Raising a lower bound a few operators at a time: 4 electrons in 4 orbitals of nitrous oxide, in a state of higher spin

Nitrous oxide (N₂O, SMILES [N-]=[N+]=O, with its heavy atoms numbered from the left). It lies along z. Bond lengths in Å: N1–N2 1.10; N2–O 1.15. We keep 4 electrons in 4 localized RHF/cc-pVDZ orbitals, and freeze the other 18. Filled in the mean field: 1 = πx(N1–N2), 2 = πy(N1–N2). Empty: 3 = πy*(N1–N2–O), 4 = πx*(N1–N2–O).

Let a_p and b_p remove an up and a down electron from orbital p, and E_pq = a_p†a_q + b_p†b_q. Then H = Σ h_pq E_pq + ½ Σ (pq|rs) (E_pq E_rs − δ_qr E_ps) is defined by these rounded integrals, with h_pq = h_qp and (pq|rs) = (qp|rs) = (rs|pq). Any others are set to zero. That can drop small repulsion integrals, apart from their mean field, which we add to h. With that and the rounding, this H is only a model of the active space. Energies are in millihartree.
h11 = −2317, h22 = −2317, h33 = −1735, h44 = −1735, h14 = 24, h23 = 24
(11|11) = 587, (11|22) = 540, (11|33) = 514, (11|44) = 552, (22|22) = 587, (22|33) = 552, (22|44) = 514, (33|33) = 562, (33|44) = 522, (44|44) = 562
(12|12) = 24, (13|13) = 15, (14|14) = 155, (23|23) = 155, (24|24) = 15, (34|34) = 20
(11|14) = −9, (11|23) = −8, (22|14) = −8, (22|23) = −9, (33|14) = −20, (33|23) = −22, (44|14) = −22, (44|23) = −20
(12|34) = 19, (13|24) = 15, (14|23) = 125

Here we take a higher spin than the mean field has, and keep the same orbitals and geometry.

E₀ is the lowest energy of this finite-basis H for N↑ = 3 up and N↓ = 1 down electrons. Write u_p = a_p†a_p and d_p = b_p†b_p for the occupations. ⟨H⟩ is linear in the moments, the expectation values of normal-ordered products, which make up the reduced density matrices (RDMs). As H is real, we can take the state to be real, so that a product and its adjoint have the same moment. Minimizing ⟨H⟩ over all values of the moments that meet a chosen set of necessary conditions is a semidefinite program, and gives a lower bound (the variational 2-RDM method, or bootstrap).

The N-representability conditions that we impose are:
- Sum rules: ⟨(N↑ − 3)X⟩ = ⟨(N↓ − 1)X⟩ = 0, where X is 1, a_p†a_q or b_p†b_q.
- Box bounds: a product of occupations has a moment between 0 and 1, and any other moment is within ±0.5.
- ⟨A†A⟩ ≥ 0 for each single operator A that is a product of one or two creators or annihilators.
- The square O†O has ⟨O†O⟩ ≥ 0 for every real combination O of the operators in a chosen basis, so that their moment matrix ⟨A†B⟩ is positive semidefinite. It has a block for each way of changing N↑ and N↓: a†a (with b†b and 1), a†b, b†a, aa, ba, bb, a†a†, a†b†, b†b†, a, b, a† and b†. Complete blocks give the P (pair), Q (hole pair) and G (particle–hole) conditions.

This H is small enough to diagonalize, so we do that first. To make a trial state, we take the main kets of the exact lowest state, and optimize and round their amplitudes. This trial state, which we don't normalize, gives an upper bound. In its kets, pq creates the singlet pair a_p†b_q† + a_q†b_p†, pp creates a_p†b_p†, and a lone p creates a_p†.
ψ = 100|11 2 3⟩ + 100|22 1 4⟩ − 15|33 1 4⟩ − 15|44 2 3⟩ + |14 2 3⟩ + |23 1 4⟩
Its energy is U ≈ −5677.733. The orbitals hold 1.48, 1.48, 0.52 and 0.52 electrons. By the gap we mean U minus the lower bound, and by a gain or loss a rise or fall of the lower bound. We also solve with complete blocks beforehand, and use that bound and E₀ to judge our progress and decide when to stop.

We start with the operators that come nearest to annihilating ψ, those whose ⟨A†A⟩ in ψ is under 0.3 times its average over all states with this number and spin:
Block a†a: a1†a2, a1†a3, a1†a4, a2†a1, a2†a3, a2†a4, b1†b3, b1†b4, b2†b3, b2†b4, d3, b3†b4, b4†b3, d4
Block a†b: all but a3†b2 and a4†b1
Block b†a: b1†a3, b2†a4
Block aa: a4a3
Block ba: all but b1a1, b2a1, b1a2, b2a2, b1a3 and b2a4
Block a†b†: all but a3†b1†, a3†b3†, a3†b4†, a4†b2†, a4†b3† and a4†b4†
Block b†b†: b1†b2†
Block b: b3, b4
Block a†: a1†, a2†
The bound is then −6267.

At each step we look for single operators or small groups that would rule out the current minimizer, and shortlist them, mainly by cheap estimates that use ψ. We try each candidate by solving again, and keep the one that raises the bound most per operator. Those that we show or work through are picked afterwards: the winner, and a sample that favours large gains and violations. Choices are made before rounding, and ties or very near ties are broken arbitrarily. Gains, losses and computed bounds follow from the rounded gaps, so a very small gain or loss shows as zero. Moments, matrix entries, weights and other diagnostics are each rounded from unrounded values, so they can disagree in the last digits, or show as zero when small. Numbers are computed in floating point unless they are called proved. Proved bounds are rounded outwards, and the windows between them come from the printed numbers. By the minimizer we mean the optimal moments, taken near their analytic centre if they aren't unique.

The dual solution is a certificate: it writes ⟨H⟩ as the bound plus nonnegative terms, such as weighted squares. A term's slack is its value in ψ, so the slacks add up to the gap and show where the bound, or ψ, falls short. In a tight certificate, an operator's square can therefore have a large weight only if the operator nearly annihilates ψ. A certificate's split into squares isn't unique, so squares that we quote in different places can come from different splits.

Step 1. The gap is 589. We try 50 candidates, and show 10.
Slack in each block or other part of the certificate, leaving out any that rounds to zero: box bounds 563, single operators 10, a†a 8, a†b 7, ba 1.
Terms with most slack, taking at most one from each block: 310(0.5 + ⟨a1†b1†b4a4⟩) has 132; 310(0.5 + ⟨a2†b2†b3a3⟩) has 132; 220(0.5 − ⟨a1†a2†a4a3⟩) has 110.
(a) The minimizer has ⟨b1†b2†b4b3⟩ = 0.5 (0.00 in ψ; coefficient −220 in ⟨H⟩, counting every term with this moment), ⟨a2†b2†b3a3⟩ = −0.5 (−0.07 in ψ; coefficient 310 in ⟨H⟩), ⟨u3⟩ = 0.51, ⟨d2⟩ = 0.49, ⟨d4⟩ = 0.01, ⟨u2u3⟩ = 0.5, ⟨d1d4⟩ = 0, ⟨d2d3⟩ = 0 and ⟨a2†b4†b1a3⟩ = 0. For O = a2†a3 + b1†b4 + b3†b2,
⟨O†O⟩ = [⟨u3⟩ − ⟨u2u3⟩] + [⟨d4⟩ − ⟨d1d4⟩] + [⟨d2⟩ − ⟨d2d3⟩] + 2⟨a2†b4†b1a3⟩ + 2⟨a2†b2†b3a3⟩ − 2⟨b1†b2†b4b3⟩ = 0.01 + 0.01 + 0.49 + 0.00 − 1.00 − 1.00 = −1.49, against 0.36 in ψ.
Adding b3†b2 would constrain ⟨a2†b2†b3a3⟩, ⟨b1†b2†b4b3⟩ and ⟨b2†b3⟩, whose box-bound terms have slack 132 + 110 + 4 = 246. It gains 232.
(b) The minimizer has ⟨a1†a2†a4a3⟩ = 0.5 (0.00 in ψ; coefficient −220 in ⟨H⟩), ⟨u2⟩ = 0.99, ⟨u4⟩ = 0.51 and ⟨u1u4⟩ = 0.5. For O = a1†a4 + 0.6 a3†a2,
⟨O†O⟩ = [⟨u4⟩ − ⟨u1u4⟩] + 0.36[⟨u2⟩ − ⟨u2u3⟩] − 1.2⟨a1†a2†a4a3⟩ = 0.01 + 0.18 − 0.60 = −0.41, against 0.19 in ψ.
Adding a3†a2 would constrain ⟨a2†b2†b3a3⟩ and ⟨a1†a2†a4a3⟩, whose box-bound terms have slack 132 + 110 = 242. It gains 219.
(c) The minimizer has ⟨u3b1†b4⟩ = 0.50 (0.00 in ψ; coefficient −40 in ⟨H⟩), ⟨u3d1⟩ = 0 (0.49 in ψ) and ⟨u3d4⟩ = 0.01. For O = b1a3 − b4a3,
⟨O†O⟩ = ⟨u3d1⟩ + ⟨u3d4⟩ − 2⟨u3b1†b4⟩ = 0.00 + 0.01 − 1.00 = −0.99, against 0.49 in ψ.
Adding b1a3 gains 13. The new minimizer satisfies this square mainly by moving ⟨u3b1†b4⟩ from 0.50 to 0.04.
Gains from other candidates: the constant → 51; d1 → 25; b4†b1 → 232; a3†b2 → 175; a4†b1 → 175; a2a1 → 66; b3†b4† → 66.
We keep b3†b2, which moves an electron from πy(N1–N2) to πy*(N1–N2–O). To see why a2†a3 and b3†b2 go together, note that a2†a3|33 1 4⟩ = b3†b2|22 1 4⟩. These kets have amplitudes −15 and 100 in ψ, so they cancel in a2†a3 + 0.15 b3†b2. Its square averages to 0.00005 in ψ, against 0.011 for a2†a3 alone. The new certificate has b3†b2 in the square of a2†a3 + 0.71 b1†b4 + 0.32 b2†b3 + 0.32 b3†b2 + …, with weight 492, and its cross terms with b3†b2 supply all of the coefficient 310 of ⟨a2†b2†b3a3⟩ in ⟨H⟩.

Step 2. The gap is 357. We try 46 candidates, and show 10.
(a) The minimizer has ⟨d2⟩ = 0.94 (0.49 in ψ), ⟨a1†b2†b4a3⟩ = −0.5 (−0.07 in ψ; coefficient 30 in ⟨H⟩), ⟨u1⟩ = 1.00, ⟨u3⟩ = 0.05, ⟨d4⟩ = 0.02, ⟨u1d2⟩ = 0.94 and ⟨u3d4⟩ = 0.00. For O = a1†b2† + 0.4 a3†b4†,
⟨O†O⟩ = [1 − ⟨u1⟩ − ⟨d2⟩ + ⟨u1d2⟩] + 0.16[1 − ⟨u3⟩ − ⟨d4⟩ + ⟨u3d4⟩] + 0.8⟨a1†b2†b4a3⟩ = 0.00 + 0.15 − 0.40 = −0.25, against 0.031 in ψ.
Adding a3†b4† would constrain ⟨a1†b2†b4a3⟩ and ⟨a2†a3⟩, whose box-bound terms have slack 13 + 4 = 17. It gains 22.
(b) The minimizer has ⟨a1†b1†b4a4⟩ = −0.5 (−0.07 in ψ; coefficient 310 in ⟨H⟩), ⟨u4⟩ = 1.00 (0.51 in ψ), ⟨u1d1⟩ = 0.05 (0.49 in ψ), ⟨d1⟩ = 0.05 and ⟨u4d4⟩ = 0.02. For O = a1†b1† + a4†b4†,
⟨O†O⟩ = [1 − ⟨u1⟩ − ⟨d1⟩ + ⟨u1d1⟩] + [1 − ⟨u4⟩ − ⟨d4⟩ + ⟨u4d4⟩] + 2⟨a1†b1†b4a4⟩ = 0.00 + 0.00 − 1.00 = −1.00, against 0.35 in ψ.
Adding a4†b4† would constrain ⟨a1†b1†b4a4⟩ and ⟨b1†b4⟩, whose box-bound terms have slack 132 + 8 = 140. It gains 143.
(c) The minimizer has ⟨u1u4⟩ = 1.00 (0.50 in ψ) and ⟨d1d4⟩ = 0. For O = a4†a1 + b1†b4,
⟨O†O⟩ = [⟨u1⟩ − ⟨u1u4⟩] + [⟨d4⟩ − ⟨d1d4⟩] + 2⟨a1†b1†b4a4⟩ = 0.00 + 0.02 − 1.00 = −0.98, against 0.35 in ψ.
Adding a4†a1 would constrain ⟨a1†b1†b4a4⟩ and ⟨a1†a2†a4a3⟩, whose box-bound terms have slack 132 + 110 = 242. It gains 235.
Gains from other candidates: a3†a1 → 65; u3 and b4†b1 → 182; a4†a2 → 126; a4†b1 → 195; a2a1 → 38; a1†a2† and a3†a4† → 110; a4† → 12.
We keep a4†a1, which moves an electron from πx(N1–N2) to πx*(N1–N2–O). Note that b1†b4|44 2 3⟩ = a4†a1|11 2 3⟩. These kets have amplitudes −15 and 100 in ψ, so they cancel in b1†b4 + 0.15 a4†a1. Its square averages to 0.00005 in ψ, against 0.011 for b1†b4 alone. The new certificate has a4†a1 in the square of b1†b4 + 0.71 a2†a3 + 0.61 a1†a4 + 0.33 a4†a1 + …, with weight 475, and its cross terms with a4†a1 supply all of the coefficient −220 of ⟨a1†a2†a4a3⟩ in ⟨H⟩.

Step 3. The gap is 122.3. We try 45 candidates, and show 8.
Terms with most slack: the square of a2†a3 + b1†b4 + 0.54 b2†b3 + 0.53 a1†a4 + … with weight 389 has 17; the square of a4†b1 with weight 28 has 14.
(a) The minimizer has ⟨u2b1†b4⟩ = 0.50 (0.00 in ψ; coefficient −16 in ⟨H⟩), ⟨u2d1⟩ = 0.18 and ⟨u2d4⟩ = 0.00. For O = b4a2 − 0.8 b1a2,
⟨O†O⟩ = ⟨u2d4⟩ + 0.64⟨u2d1⟩ − 1.6⟨u2b1†b4⟩ = 0.00 + 0.12 − 0.80 = −0.68, against 0.32 in ψ.
Adding b1a2 would constrain ⟨a2†b1†b3a4⟩, whose box-bound term has slack 13. It gains 27.8.
(b) The minimizer has ⟨a2†b1†b3a4⟩ = −0.5 (−0.07 in ψ; coefficient 30 in ⟨H⟩), ⟨d1⟩ = 0.18 (0.49 in ψ), ⟨d3⟩ = 0.00, ⟨u2d3⟩ = 0.00 and ⟨u4d1⟩ = 0.18. For O = a2†b3 − a4†b1,
⟨O†O⟩ = [⟨d3⟩ − ⟨u2d3⟩] + [⟨d1⟩ − ⟨u4d1⟩] + 2⟨a2†b1†b3a4⟩ = 0.00 + 0.00 − 1.00 = −1.00, against 0.35 in ψ.
Adding a4†b1 would constrain ⟨a2†b1†b3a4⟩, ⟨b1†b4⟩ and ⟨d1a1†a4⟩, whose box-bound terms have slack 13 + 9 + 0 = 22. It gains 70.0.
Gains from other candidates: a3†a2 → 32.8; d1 → 24.6; b3†b1 → 24.2; a2a1, a3a1 and a4a2 → 18.9; a4a2 → 9.8; b2†b4† → 9.9.
We keep a4†b1, which moves an electron from πx(N1–N2) to πx*(N1–N2–O) and flips its spin. Note that a1†b4|44 2 3⟩ = −a4†b1|11 2 3⟩. These kets have amplitudes −15 and 100 in ψ, so they cancel in a1†b4 − 0.15 a4†b1. Its square averages to 0 in ψ, against 0.011 for a1†b4 alone. The new certificate has a4†b1 in the square of a1†b4 − 0.3 a4†b1 + 0.18 a2†b3 − 0.16 a1†b1 + …, with weight 270, and its cross terms with a4†b1 supply 164 of the coefficient 310 of ⟨a1†b1†b4a4⟩ in ⟨H⟩.

Step 4. The gap is 52.3. We try 30 candidates, and show 9.
Terms with most slack: 30(0.5 + ⟨a1†b2†b4a3⟩) has 13; 25(0.5 − ⟨u4a2†a3⟩) has 12.
(a) The minimizer has ⟨u3⟩ = 0.17 (0.51 in ψ), ⟨u3d2⟩ = 0.12 (0.00 in ψ), ⟨u4⟩ = 0.88, ⟨u4d1⟩ = 0.07 and ⟨a3†b1†b2a4⟩ = −0.5. For O = b2†a3 − 0.5 b1†a4,
⟨O†O⟩ = [⟨u3⟩ − ⟨u3d2⟩] + 0.25[⟨u4⟩ − ⟨u4d1⟩] + ⟨a3†b1†b2a4⟩ = 0.05 + 0.20 − 0.50 = −0.25, against 0.15 in ψ.
Adding b1†a4 and b2†a3 would constrain ⟨a3†b1†b2a4⟩, whose box-bound term has slack 0. They gain 5.9, though neither helps alone.
(b) The minimizer has ⟨u4a2†a3⟩ = 0.5 (0.00 in ψ; coefficient −40 in ⟨H⟩), ⟨u2u4⟩ = 0.83 (0.50 in ψ) and ⟨u3u4⟩ = 0.05. For O = a2†a4 + 0.5 a3†a4,
⟨O†O⟩ = [⟨u4⟩ − ⟨u2u4⟩] + 0.25[⟨u4⟩ − ⟨u3u4⟩] − ⟨u4a2†a3⟩ = 0.05 + 0.21 − 0.50 = −0.24, against 0.13 in ψ.
Adding a3†a4 would constrain ⟨u4a2†a3⟩, whose box-bound term has slack 12. It gains 8.4.
(c) The minimizer has ⟨a1†b2†b4a3⟩ = −0.5 (−0.07 in ψ; coefficient 30 in ⟨H⟩), ⟨d2⟩ = 0.91 (0.49 in ψ), ⟨u1⟩ = 1.00, ⟨d4⟩ = 0.02, ⟨u1d2⟩ = 0.91 and ⟨u3d4⟩ = 0.00. For O = a1†b2† + 0.5 a3†b4†,
⟨O†O⟩ = [1 − ⟨u1⟩ − ⟨d2⟩ + ⟨u1d2⟩] + 0.25[1 − ⟨u3⟩ − ⟨d4⟩ + ⟨u3d4⟩] + ⟨a1†b2†b4a3⟩ = 0.00 + 0.20 − 0.50 = −0.30, against 0.060 in ψ.
Adding a3†b4† would constrain ⟨a1†b2†b4a3⟩, whose box-bound term has slack 13. It gains 22.2.
Gains from other candidates: u2 → 12.6; b4†b1 → 2.7; b4†b2 → 15.4; a3†b2 → 39.6; b2a1 → 11.8; a3†b1† and a4†b2† → 17.2.
We keep a3†b2, which moves an electron from πy(N1–N2) to πy*(N1–N2–O) and flips its spin. Note that a3†b2|22 1 4⟩ = a4†b1|11 2 3⟩. These kets have amplitudes 100 and 100 in ψ, so they cancel in a3†b2 − a4†b1. Its square averages to 0 in ψ, against 0.49 for a3†b2 alone. The new certificate has a3†b2 in the square of a2†b3 − 0.51 a3†b2 + 0.37 a4†b1 + 0.29 a1†b4 + …, with weight 102, and its cross terms with a3†b2 supply 104 of the coefficient 310 of ⟨a2†b2†b3a3⟩ in ⟨H⟩.

If a square averages to −v at the minimizer, forcing it up to zero should raise the bound by about kv²/2, where k is its stiffness. A new operator often gains more than that, since it allows other squares too. One extra solve gives the stiffness of every square: 1/k = gᵀ(∇²Φ)⁻¹g, where g is the gradient of that average with respect to the independent moments, and Φ = −μ Σ log det is the interior-point solver's barrier, summed over the blocks and scalar inequalities, at the central path's point with μ = gap/200. These estimates can be a poor guide, so we leave them out at steps where box bounds account for much of the gap.

Step 5. The gap is 12.65. We try 22 candidates, and show 12.
(a) The minimizer has ⟨b1†b2†b4b3⟩ = 0.093 (0.00 in ψ; coefficient −220 in ⟨H⟩), ⟨d2⟩ = 0.48, ⟨d3⟩ = 0.004, ⟨d1d3⟩ = 0 and ⟨d2d4⟩ = 0. For O = b1†b3 − 0.2 b4†b2,
⟨O†O⟩ = [⟨d3⟩ − ⟨d1d3⟩] + 0.04[⟨d2⟩ − ⟨d2d4⟩] − 0.4⟨b1†b2†b4b3⟩ = 0.0040 + 0.0192 − 0.0372 = −0.0140, against 0.031 in ψ.
Adding b4†b2 would give the enlarged matrix the lowest eigenvalue −0.019, whose eigenvector's square has stiffness 6600, which suggests a gain of 1.2. It gains 3.02.
(b) The minimizer has ⟨d1d2⟩ = 0 and ⟨d3d4⟩ = 0. For O = b2b1 − b4b3,
⟨O†O⟩ = ⟨d1d2⟩ + ⟨d3d4⟩ − 2⟨b1†b2†b4b3⟩ = 0.000 + 0.000 − 0.186 = −0.186, against 0 in ψ.
Adding b2b1 and b4b3 would give eigenvalue −0.093 and stiffness 1300, so we expect 5.6. They gain 6.00.
(c) The minimizer has ⟨a1†a2†a4a3⟩ = 0.10 (0.00 in ψ; coefficient −220 in ⟨H⟩) and ⟨b1†b2†b4b3⟩ = 0.09 (0.00 in ψ; coefficient −220 in ⟨H⟩). For A = a1†a4, B = b2†b3, C = a3†a2 and D = b4†b1,
⟨A†A⟩ = ⟨u4⟩ − ⟨u1u4⟩ = 0.004
⟨A†B⟩ = ⟨a1†b3†b2a4⟩ = 0, ⟨B†B⟩ = ⟨d3⟩ − ⟨d2d3⟩ = 0.004
⟨A†C⟩ = −⟨a1†a2†a4a3⟩ = −0.095, ⟨B†C⟩ = ⟨a2†b2†b3a3⟩ = −0.045, ⟨C†C⟩ = ⟨u2⟩ − ⟨u2u3⟩ = 0.49
⟨A†D⟩ = ⟨a1†b1†b4a4⟩ = −0.04, ⟨B†D⟩ = −⟨b1†b2†b4b3⟩ = −0.09, ⟨C†D⟩ = ⟨a2†b4†b1a3⟩ = 0.02, ⟨D†D⟩ = ⟨d1⟩ − ⟨d1d4⟩ = 0.49
So O = A + B + 0.3C + 0.2D has ⟨O†O⟩ = −0.062, against 0.012 in ψ.
Adding a3†a2 and b4†b1 would give eigenvalue −0.032 and stiffness 11000, so we expect 5.6. They gain 11.76, and separately they gain 3.75 and 3.29.
Gains from other candidates: u2 → 0.47; a3†a2 → 3.75; u3 → 0.41; a4†a2 → 3.47; a4†a2 and b4†b2 → 10.41; u4 → 0.39; d1 → 0.37; b4†b1 → 3.29; a1†a2† and a3†a4† → 6.14.
We keep a3†a2 and b4†b1. Note that b2†b3|33 1 4⟩ = a3†a2|22 1 4⟩. These kets have amplitudes −15 and 100 in ψ, so they cancel in b2†b3 + 0.15 a3†a2. Its square averages to 0.00005 in ψ, against 0.011 for b2†b3 alone. The new certificate has a3†a2 in the square of a1†a4 + 0.99 b2†b3 + 0.3 b1†b4 + 0.16 a3†a2 + …, with weight 352, and its cross terms with a3†a2 supply −110 of the coefficient −220 of ⟨a1†a2†a4a3⟩ in ⟨H⟩.

Step 6. The gap is 0.885. We try 23 candidates, and show 7.
Slack by part: a†a 0.45, a†b 0.44.
Terms with most slack: the square of a3†b3 + a4†b4 − 0.78 a1†b1 − 0.78 a2†b2 + … with weight 64 has 0.44; the square of a1†a2 − a2†a1 − 0.69 b3†b4 + 0.69 b4†b3 + … with weight 23 has 0.24.
add | lowest eigenvector of the enlarged matrix | eigenvalue −v | eigenvector's square in ψ | k | kv²/2 | gain
1 | 0.5 b1†b4 + 0.5 b2†b3 + 0.5 a1†a4 − 0.04 + … | −0.0015 | 0.00092 | 170000 | 0.19 | 0.483
u1 | 0.6 b2†b3 + 0.5 a1†a4 + 0.5 b1†b4 − 0.04 u1 + … | −0.0013 | 0.00073 | 210000 | 0.18 | 0.406
u2 | 0.6 b1†b4 + 0.5 a2†a3 + 0.5 b2†b3 − 0.04 u2 + … | −0.0013 | 0.00073 | 210000 | 0.18 | 0.406
a4†a3 | 0.7 a1†a2 + 0.5 b4†b3 − 0.4 a1†a3 − 0.03 a4†a3 + … | −0.00040 | 0.0042 | 99000 | 0.008 | 0.017
b3†b1 | 0.7 a2†a4 − 0.6 a2†a1 − 0.3 b3†b4 + 0.1 b3†b1 + … | −0.0046 | 0.00078 | 27000 | 0.29 | 0.112
b2b1, b4b3 | 0.7 b2b1 − 0.7 b4b3 | −0.0093 | 0 | 2100 | 0.091 | 0.083
a2†a4†, a3†a4† | 0.7 a2†a4† − 0.7 a3†a4† | −0.0077 | 0 | 20000 | 0.59 | 0.127
We keep the constant.

Step 7. The gap is 0.402. We try 22 candidates, and show 9.
Slack by part: a†a 0.352, a†b 0.050.
(a) The minimizer has ⟨u1a2†a3⟩ = −0.004 (0.004 in ψ; coefficient −16 in ⟨H⟩). For A = a2†a3, B = u1, C = b3†b2 and D = 1,
⟨A†A⟩ = ⟨u3⟩ − ⟨u2u3⟩ = 0.0110
⟨A†B⟩ = ⟨u1a2†a3⟩ = −0.0044, ⟨B†B⟩ = ⟨u1⟩ = 0.9890
⟨A†C⟩ = ⟨a2†b2†b3a3⟩ = −0.0693, ⟨B†C⟩ = ⟨u1b2†b3⟩ = 0.010, ⟨C†C⟩ = ⟨d2⟩ − ⟨d2d3⟩ = 0.489
⟨A†D⟩ = ⟨a2†a3⟩ = 0.0019, ⟨B†D⟩ = ⟨u1⟩ = 0.9890, ⟨C†D⟩ = ⟨b2†b3⟩ = 0.010, ⟨D†D⟩ = 1
So O = A + 0.44B + 0.14C − 0.44D has ⟨O†O⟩ = −0.0022, against 0.0022 in ψ.
Adding u1 would give eigenvalue −0.0030 and stiffness 73000, so we expect 0.33. It gains 0.125.
(b) The minimizer has ⟨b1†b4†b3b2⟩ = −0.010 (0.000 in ψ; coefficient 8 in ⟨H⟩), ⟨d1d4⟩ = 0 and ⟨d2d3⟩ = 0. For O = b4b1 + b3b2,
⟨O†O⟩ = ⟨d1d4⟩ + ⟨d2d3⟩ + 2⟨b1†b4†b3b2⟩ = 0.000 + 0.000 − 0.020 = −0.020, against 0 in ψ.
Adding b4b1 and b3b2 would give eigenvalue −0.010 and stiffness 4600, so we expect 0.23. They gain 0.063.
Gains from other candidates: u2 → 0.125; a3†a1 → 0.054; a4†a2 → 0.054; b3†b1 → 0.096; a1†a3†, a2†a4† and a3†a4† → 0.171; a1†a3† and a3†a4† → 0.107; a2†a4† and a3†a4† → 0.107.
We keep u1, which counts the up electrons in πx(N1–N2).

Step 8. The gap is 0.277. We try 22 candidates, and show 9.
Terms with most slack: the square of a2†a1 + 0.84 b3†b4 − 0.53 a2†a4 − 0.42 b2†b4 + … with weight 23 has 0.20.
(a) The minimizer has ⟨a1†a4†a3a2⟩ = −0.006 (0.000 in ψ; coefficient 8 in ⟨H⟩) and ⟨u2a1†a4⟩ = −0.001 (0.004 in ψ; coefficient −16 in ⟨H⟩). For A = a2†a4, B = a1†a3, C = a2†a1 and D = b3†b1,
⟨A†A⟩ = ⟨u4⟩ − ⟨u2u4⟩ = 0.0111
⟨A†B⟩ = −⟨a1†a4†a3a2⟩ = 0.0062, ⟨B†B⟩ = ⟨u3⟩ − ⟨u1u3⟩ = 0.011
⟨A†C⟩ = ⟨a1†a4⟩ − ⟨u2a1†a4⟩ = 0.0047, ⟨B†C⟩ = 0, ⟨C†C⟩ = ⟨u1⟩ − ⟨u1u2⟩ = 0.011
⟨A†D⟩ = ⟨a2†b1†b3a4⟩ = −0.070, ⟨B†D⟩ = ⟨a1†b1†b3a3⟩ = 0, ⟨C†D⟩ = ⟨a1†b3†b1a2⟩ = 0.001, ⟨D†D⟩ = ⟨d1⟩ − ⟨d1d3⟩ = 0.49
So O = A − 0.4B − 0.3C + 0.14D has ⟨O†O⟩ = −0.0040, against 0.0028 in ψ.
Adding b3†b1 would give eigenvalue −0.0041 and stiffness 15000, so we expect 0.13. It gains 0.106.
(b) The minimizer has ⟨a1†a2†a4a3⟩ = 0.006 (0.000 in ψ; coefficient −220 in ⟨H⟩). For A = a1†a2† and B = a3†a4†,
⟨A†A⟩ = 1 − ⟨u1⟩ − ⟨u2⟩ + ⟨u1u2⟩ = 0
⟨A†B⟩ = ⟨a1†a2†a4a3⟩ = 0.0063, ⟨B†B⟩ = 1 − ⟨u3⟩ − ⟨u4⟩ + ⟨u3u4⟩ = 0
So O = A − B has ⟨O†O⟩ = −0.013, against 0 in ψ.
Adding a1†a2† and a3†a4† would give eigenvalue −0.0063 and stiffness 2100, so we expect 0.042. They gain 0.038.
(c) The minimizer has ⟨b1†b4†b3b2⟩ = −0.010 (0.000 in ψ; coefficient 8 in ⟨H⟩), ⟨d1d4⟩ = 0 and ⟨d2d3⟩ = 0. For O = b4b1 + b3b2,
⟨O†O⟩ = ⟨d1d4⟩ + ⟨d2d3⟩ + 2⟨b1†b4†b3b2⟩ = 0.0000 + 0.0000 − 0.0200 = −0.0200, against 0 in ψ.
Adding b4b1 and b3b2 would give eigenvalue −0.010 and stiffness 5900, so we expect 0.30, except that a gain can't exceed the gap. They gain 0.063.
Gains from other candidates: u2 → 0.064; a3†a1 and a4†a2 → 0.058; a4†a2 → 0.053; b4†b2 → 0.020; a1†a2†, a1†a3† and a3†a4† → 0.092; a1†a3† and a3†a4† → 0.058.
We keep b3†b1, which moves an electron from πx(N1–N2) to πy*(N1–N2–O).

With 9 operators added, the bound is −5677.904 and the gap is 0.171. We stop here, because little is left to gain in this way.

To judge what completing one block would gain, we can add up kv²/2 over the negative eigenvectors that it would have at the last minimizer:
block | lowest eigenvalue | Σ kv²/2 | gain
a†a | −0.0093 | 1.5 | 0.161
b†a | 0.022 | 0 | 0.000
aa | 0.022 | 0 | 0.000
ba | 0 | 0 | 0.000
bb | −0.010 | 0.94 | 0.138
a†a† | −0.0063 | 0.051 | 0.061
a†b† | 0 | 0 | 0.000
b†b† | 0.022 | 0 | 0.000
Completing every block, which gives all of P, Q and G, would leave a gap of 0.010. Adding the T1 and T2 conditions as well, ⟨O†O + OO†⟩ ≥ 0 for every cubic O, would leave 0.010.

For a proof in whole numbers, we take the conditions that we chose, and leave out operators or split blocks wherever that loses little. We then search for whole numbers near their sum-of-squares certificate for 20⟨H⟩, by lattice reduction and simulated annealing. Each Gram matrix Z below is given by its lower triangle. It is positive semidefinite, since in Gaussian elimination no pivot is negative, and a zero pivot has only zeros beside it, and so Σ Z_AB ⟨A†B⟩ ≥ 0.

b2†b3: 7259
a1†a4: 7182 7113
b1†b4: 2072 2061 7091
a2†a3: 2085 2072 6990 6926
a3†a2: 1120 1109 316 317 173
a4†a1: 315 313 1107 1091 48 173
b4†b1: 1120 1109 316 317 173 48 173
b3†b2: 316 314 1102 1091 48 172 48 172
d4: −369 −367 371 371 −58 59 −58 59 62
1: 273 272 −415 −416 43 −66 43 −66 −56 56
u1: −390 −388 299 301 −61 48 −61 48 56 −54 55
d3: −42 −41 −262 −265 −6 −41 −6 −42 −17 20 −16 13
Pivots: 7259, 7.2, 6483, 35, 0.06, 0.15, 0, 0.09, 2.0, 2.0, 0.03, 0.20

a2†a4: 523
a2†a1: −240 137
b3†b4: −203 122 113
b1†b3: −223 99 79 110
b2†b4: 162 −84 −70 −80 68
a1†a3: −80 41 36 34 −26 14
b3†b1: 72 −33 −28 −30 22 −11 10
Pivots: 523, 27, 3.2, 10, 4.2, 0.85, 0.02

a1†b4: 8634
a2†b3: −258 8060
a1†b1: −62 −33 4173
a4†b4: 30 −203 −991 3969
a3†b3: 0 116 −266 −400 3902
a2†b2: −84 −343 −480 −138 −967 3798
a3†b2: −300 −889 0 0 −83 127 551
a4†b1: −884 −228 78 −40 0 0 −380 540
Pivots: 8634, 8052, 4172, 3728, 3827, 3434, 438, 0.06

a1†b3: 9183
a2†b4: −380 8876
a1†b2: −705 0 5144
a3†b4: 36 660 −326 4769
a2†b1: 99 −320 −480 4663 4707
a4†b3: 216 0 4854 −400 −523 4702
a4†b2: −1871 −300 58 0 0 −123 1311
a3†b1: −311 −1867 0 −80 107 0 −380 1280
Pivots: 9183, 8860, 5090, 4699, 37, 22, 861, 335

Single squares, with |O|² = O†O: 9768|a1†a4†|²
Sum rules: (N↑ − 3)(−27064 + 2706 u1 − 800 a1†a4 + 7751 u2 − 800 a2†a3 + 7288 u3 + 2752 u4 + 11560 d1 − 960 b1†b4 + 11591 d2 − 1046 b2†b3 + 15142 d3 + 15209 d4) + (N↓ − 1)(−22543 + 4353 u1 − 204 a1†a4 + 3947 u2 − 106 a2†a3 + 623 d1 − 320 b1†b4 + 618 d2 − 320 b2†b3 + 562 d3 + 524 d4)
Subtract the averages of all these from 20⟨H⟩. For example, these coefficients of 20⟨H⟩ split as follows:
⟨a1†b2†b4a3⟩: 600 = 600 (a†b)
⟨a1†b1†b4a4⟩: 6200 = 4432 (a†a) + 1768 (a†b)
⟨a2†b2†b3a3⟩: 6200 = 4422 (a†a) + 1778 (a†b)
⟨a2†b1†b3a4⟩: 600 = 144 (a†a) + 456 (a†b)
⟨a3†b1†b2a4⟩: 760 = 760 (a†b)
The remainder is −113559 + 11⟨u2d3⟩ + 20⟨u4d1⟩ + 9079⟨d1d2⟩ + 8915⟨d1d3⟩ + 14057⟨d1d4⟩ + 14191⟨d2d3⟩ + 8906⟨d2d4⟩ + 9101⟨d3d4⟩, which by the box bounds is at least −113559.
So E₀ ≥ −113559/20. The computed bound was −5677.904, so this shorter proof gives up 0.046.

With the trial state, we have proved −5677.950 ≤ E₀ ≤ −5677.732, a window of 0.218. Our earlier diagonalization gave E₀ ≈ −5677.742, so the lower bound is off by 0.208 and the upper by 0.010.